Anticommuting sets for ten Majorana fermions with six couplings

The γᵢ are Hermitian, with γᵢγⱼ + γⱼγᵢ = 2δᵢⱼ, and act on 32 states, of both fermion parities. A string is a Hermitian product such as iγ₁γ₂, and squares to 1. Enclose the lowest eigenvalue E₀ of
  (a) H = −iγ₂γ₉ + 3γ₁γ₂γ₆γ₁₀ + 3γ₃γ₄γ₈γ₁₀ − 4γ₃γ₅γ₆γ₇ − γ₄γ₇γ₉γ₁₀ − 3γ₅γ₇γ₈γ₁₀
  (b) H = −iγ₂γ₉ + γ₁γ₂γ₆γ₁₀ − γ₃γ₄γ₈γ₁₀ − γ₃γ₅γ₆γ₇ + γ₄γ₇γ₉γ₁₀ + γ₅γ₇γ₈γ₁₀
  (c) H = 4iγ₂γ₉ − 2γ₁γ₂γ₆γ₁₀ + 3γ₃γ₄γ₈γ₁₀ − γ₃γ₅γ₆γ₇ − γ₄γ₇γ₉γ₁₀ + γ₅γ₇γ₈γ₁₀

Bounds are rounded outwards (lower ones down, upper ones up). Percentages come from the rounded numbers as printed.

(a) Giving each term its own lowest eigenvalue, E₀ ≥ −15. These terms anticommute:
  iγ₂γ₉ with γ₁γ₂γ₆γ₁₀, γ₄γ₇γ₉γ₁₀
  γ₁γ₂γ₆γ₁₀ with γ₃γ₄γ₈γ₁₀, γ₃γ₅γ₆γ₇, γ₄γ₇γ₉γ₁₀, γ₅γ₇γ₈γ₁₀
  γ₃γ₄γ₈γ₁₀ with γ₃γ₅γ₆γ₇
  γ₃γ₅γ₆γ₇ with γ₄γ₇γ₉γ₁₀
A sum Σ aP of mutually anticommuting strings squares to Σ a², so it is at least −√(Σ a²). Splitting the terms into such groups,
  −4γ₃γ₅γ₆γ₇ + 3γ₁γ₂γ₆γ₁₀ + 3γ₃γ₄γ₈γ₁₀ ≥ −√(16 + 9 + 9) = −√34
  −iγ₂γ₉ − γ₄γ₇γ₉γ₁₀ ≥ −√(1 + 1) = −√2
  −3γ₅γ₇γ₈γ₁₀ ≥ −3
and E₀ ≥ −3 − √2 − √34 ≥ −10.2452.

Putting a = ⟨P⟩ gives Σ⟨P⟩² ≤ 1 on any such set. These inequalities can be added with weights, even where the sets overlap. The weighted sets
  11 × {γ₁γ₂γ₆γ₁₀, γ₃γ₄γ₈γ₁₀, γ₃γ₅γ₆γ₇}
  7 × {γ₁γ₂γ₆γ₁₀, γ₅γ₇γ₈γ₁₀}
  3 × {iγ₂γ₉, γ₁γ₂γ₆γ₁₀, γ₄γ₇γ₉γ₁₀}
  1 × {γ₁γ₂γ₆γ₁₀, γ₃γ₅γ₆γ₇, γ₄γ₇γ₉γ₁₀}
add up to 3⟨iγ₂γ₉⟩² + 22⟨γ₁γ₂γ₆γ₁₀⟩² + 11⟨γ₃γ₄γ₈γ₁₀⟩² + 12⟨γ₃γ₅γ₆γ₇⟩² + 4⟨γ₄γ₇γ₉γ₁₀⟩² + 7⟨γ₅γ₇γ₈γ₁₀⟩² ≤ 22. By Cauchy–Schwarz, with each squared coupling divided by its coefficient in that sum,
  ⟨H⟩² ≤ 22·(1/3 + 9/22 + 9/11 + 16/12 + 1/4 + 9/7) = 4093/42,
so E₀ ≥ −9.8718.

For an upper bound, start from the uniform mixture with γ₃γ₅γ₆γ₇ = iγ₂γ₉ = γ₅γ₇γ₈γ₁₀ = 1. With c = cos θ and s = sin θ, U = exp(iθG/2) has U†PU = cP + i·sPG if P anticommutes with G. Apply U in turn for
  G = iγ₄γ₅γ₆γ₇γ₈γ₁₀, c₁ = 4/5, s₁ = −3/5
  G = γ₁γ₆γ₉γ₁₀, c₂ = 24/25, s₂ = 7/25
  G = γ₂γ₄γ₇γ₁₀, c₃ = 40/41, s₃ = −9/41
Only products of the fixed strings have nonzero means in the starting state, so ⟨iγ₂γ₉⟩ = c₂c₃ = 192/205, ⟨γ₁γ₂γ₆γ₁₀⟩ = −s₂ = −7/25, ⟨γ₃γ₄γ₈γ₁₀⟩ = s₁c₂ = −72/125, ⟨γ₃γ₅γ₆γ₇⟩ = c₁c₂c₃ = 768/1025, ⟨γ₄γ₇γ₉γ₁₀⟩ = −c₂s₃ = 216/1025, ⟨γ₅γ₇γ₈γ₁₀⟩ = c₂ = 24/25. This gives ⟨H⟩ = −192/205 + 3·(−7/25) + 3·(−72/125) − 4·(768/1025) − 216/1025 − 3·(24/25) ≤ −9.5923.

Hence −9.8718 ≤ E₀ ≤ −9.5923, a gap of 2.9% of the trial energy's depth below the spectrum's mean (at 0). Numerically (uncertified) E₀ ≈ −9.6938, so the lower bound has 64% of the slack.

(b) Term by term, E₀ ≥ −6. Grouping the terms,
  −γ₃γ₅γ₆γ₇ + γ₁γ₂γ₆γ₁₀ − γ₃γ₄γ₈γ₁₀ ≥ −√(1 + 1 + 1) = −√3
  −iγ₂γ₉ + γ₄γ₇γ₉γ₁₀ ≥ −√(1 + 1) = −√2
  γ₅γ₇γ₈γ₁₀ ≥ −1
and E₀ ≥ −1 − √2 − √3 ≥ −4.1463.

The weighted sets
  3 × {γ₁γ₂γ₆γ₁₀, γ₃γ₄γ₈γ₁₀, γ₃γ₅γ₆γ₇}
  2 × {γ₁γ₂γ₆γ₁₀, γ₅γ₇γ₈γ₁₀}
  3 × {iγ₂γ₉, γ₁γ₂γ₆γ₁₀, γ₄γ₇γ₉γ₁₀}
add up to 3⟨iγ₂γ₉⟩² + 8⟨γ₁γ₂γ₆γ₁₀⟩² + 3⟨γ₃γ₄γ₈γ₁₀⟩² + 3⟨γ₃γ₅γ₆γ₇⟩² + 3⟨γ₄γ₇γ₉γ₁₀⟩² + 2⟨γ₅γ₇γ₈γ₁₀⟩² ≤ 8. By Cauchy–Schwarz,
  ⟨H⟩² ≤ 8·(1/3 + 1/8 + 1/3 + 1/3 + 1/3 + 1/2) = 47/3,
so E₀ ≥ −3.9582.

For an upper bound, start from the uniform mixture with iγ₂γ₉ = γ₃γ₄γ₈γ₁₀ = 1, γ₅γ₇γ₈γ₁₀ = −1. Apply U in turn for
  G = γ₂γ₄γ₇γ₁₀, c₁ = 21/29, s₁ = 20/29
  G = iγ₄γ₅γ₆γ₇γ₈γ₁₀, c₂ = 15/17, s₂ = −8/17
  G = iγ₁γ₂γ₅γ₆γ₇γ₈, c₃ = 24/25, s₃ = −7/25
Then ⟨iγ₂γ₉⟩ = c₁c₃ = 504/725, ⟨γ₁γ₂γ₆γ₁₀⟩ = s₃ = −7/25, ⟨γ₃γ₄γ₈γ₁₀⟩ = c₂c₃ = 72/85, ⟨γ₃γ₅γ₆γ₇⟩ = −s₂c₃ = 192/425, ⟨γ₄γ₇γ₉γ₁₀⟩ = −s₁c₂c₃ = −288/493, ⟨γ₅γ₇γ₈γ₁₀⟩ = −c₃ = −24/25. This gives ⟨H⟩ = −504/725 − 7/25 − 72/85 − 192/425 − 288/493 − 24/25 ≤ −3.8181.

Hence −3.9582 ≤ E₀ ≤ −3.8181, a gap of 3.7% of the trial energy's depth below the spectrum's mean (at 0). Numerically E₀ ≈ −3.8637, so the lower bound has 67% of the slack.

(c) Term by term, E₀ ≥ −12. Grouping the terms,
  −γ₃γ₅γ₆γ₇ + 3γ₃γ₄γ₈γ₁₀ ≥ −√(1 + 9) = −√10
  4iγ₂γ₉ − 2γ₁γ₂γ₆γ₁₀ − γ₄γ₇γ₉γ₁₀ ≥ −√(16 + 4 + 1) = −√21
  γ₅γ₇γ₈γ₁₀ ≥ −1
and E₀ ≥ −1 − √10 − √21 ≥ −8.7449.

The weighted sets
  3 × {γ₁γ₂γ₆γ₁₀, γ₃γ₄γ₈γ₁₀, γ₃γ₅γ₆γ₇}
  1 × {γ₁γ₂γ₆γ₁₀, γ₅γ₇γ₈γ₁₀}
  4 × {iγ₂γ₉, γ₁γ₂γ₆γ₁₀, γ₄γ₇γ₉γ₁₀}
add up to 4⟨iγ₂γ₉⟩² + 8⟨γ₁γ₂γ₆γ₁₀⟩² + 3⟨γ₃γ₄γ₈γ₁₀⟩² + 3⟨γ₃γ₅γ₆γ₇⟩² + 4⟨γ₄γ₇γ₉γ₁₀⟩² + ⟨γ₅γ₇γ₈γ₁₀⟩² ≤ 8. By Cauchy–Schwarz,
  ⟨H⟩² ≤ 8·(16/4 + 4/8 + 9/3 + 1/3 + 1/4 + 1) = 218/3,
so E₀ ≥ −8.5245.

For an upper bound, start from the uniform mixture with iγ₂γ₉ = γ₃γ₄γ₈γ₁₀ = γ₅γ₇γ₈γ₁₀ = −1. Apply U in turn for
  G = γ₁γ₆γ₉γ₁₀, c₁ = 40/41, s₁ = 9/41
  G = iγ₄γ₅γ₆γ₇γ₈γ₁₀, c₂ = 24/25, s₂ = 7/25
  G = γ₂γ₄γ₇γ₁₀, c₃ = 40/41, s₃ = 9/41
Then ⟨iγ₂γ₉⟩ = −c₁c₃ = −1600/1681, ⟨γ₁γ₂γ₆γ₁₀⟩ = s₁ = 9/41, ⟨γ₃γ₄γ₈γ₁₀⟩ = −c₁c₂ = −192/205, ⟨γ₃γ₅γ₆γ₇⟩ = c₁s₂c₃ = 448/1681, ⟨γ₄γ₇γ₉γ₁₀⟩ = c₁s₃ = 360/1681, ⟨γ₅γ₇γ₈γ₁₀⟩ = −c₁ = −40/41. This gives ⟨H⟩ = 4·(−1600/1681) − 2·(9/41) + 3·(−192/205) − 448/1681 − 360/1681 − 40/41 ≤ −8.5123.

Hence −8.5245 ≤ E₀ ≤ −8.5123, a gap of 0.14% of the trial energy's depth below the spectrum's mean (at 0). Numerically E₀ ≈ −8.5182, so the lower bound has 52% of the slack.